Proving the ground-state spin of a seven-site cluster with 13 bonds as a site energy varies

The seven sites have one orbital each, and the 13 bonds are 1–2–…–7, 2–5, 2–7, 3–5, 3–6, 3–7, 4–7 and 5–7. The Hamiltonian is H = −t Σ hᵢⱼ + U Σ nᵢ↑nᵢ↓, where hᵢⱼ = Σσ (c†ᵢσ cⱼσ + h.c.) hops along a bond. Here t = 1 and U = 4, so energies are in units of t.

Let H(λ) be this Hamiltonian with the energy of sites 4 and 6 raised by λ. E(S) is the finite model's lowest energy with six electrons and total spin S. Which spin is lowest at each point of 1 ≤ λ ≤ 3?

Lower bounds are rounded down, intervals where the spin is proved are rounded inwards, and those that contain a crossing outwards. Percentages come from the printed intervals.

Values on a grid prove nothing in between, but each E is a minimum of functions linear in λ, and so is concave. It therefore lies above the chord through any two lower bounds, between their points, and below the straight line ⟨H(λ)⟩ of any one trial state, whose slope is that state's occupation of the shifted sites. The lower bounds below come from verified Cholesky factorizations (the numbers of multiplets are 490 for S = 0 and 588 for S = 1; 0.7 s in all), and the lines from the lowest state at each point, rounded upwards.

λ | E(0) ≥ | line above E(0) | E(1) ≥ | line above E(1) | other spins ≥
1 | −4.5382 | −6.1297 + 1.5916λ | −4.4525 | −6.0165 + 1.5642λ | −3.7636
1.5 | −3.7616 | −6.0355 + 1.516λ | −3.6896 | −5.9227 + 1.4888λ | −2.9675
1.8 | −3.3132 | −5.9654 + 1.4736λ | −3.3004 | −4.5866 + 0.7147λ | −2.5098
1.82 | −3.2838 | −5.9605 + 1.4708λ | −3.2861 | −4.5809 + 0.7115λ | −2.4797
3 | −1.9571 | −3.8964 + 0.6465λ | −2.5522 | −4.1617 + 0.5366λ | −1.7556

The lines above E(1) from λ = 1.82 and 3 meet at λ ≈ 2.3968, at a height of −2.8756. The nearest rival chord, under E(0), is at −2.6353 there and clears both ends too, so S = 1 on that whole interval. Between λ = 1.8 and 1.82, the chord under E(1) minus the line −5.9654 + 1.4736λ above E(0) goes from 0.01252 to −0.002652, which gives S = 0 from 1.8 up to 1.816. The points were chosen one at a time, each near the middle of a long stretch that was still open. Using every interval's chords and the lines from its two ends, they decide this much:

point added | proved | share of the range left open
1 and 3 | S = 0 on (1, 1.13); S = 1 on (2.22, 3) | 55%
1.5 | S = 0 on (1, 1.59); S = 1 on (2.11, 3) | 26%
1.8 | S = 0 on (1, 1.814); S = 1 on (1.832, 3) | 0.90%
1.82 | S = 0 on (1, 1.81675); S = 1 on (1.81714, 3) | 0.020%

The singlet and the triplet cross somewhere in 1.81675 ≤ λ ≤ 1.81714. At λ = 1.82 their lines' slopes are 1.4708 and 0.7115, so raising λ favours the triplet.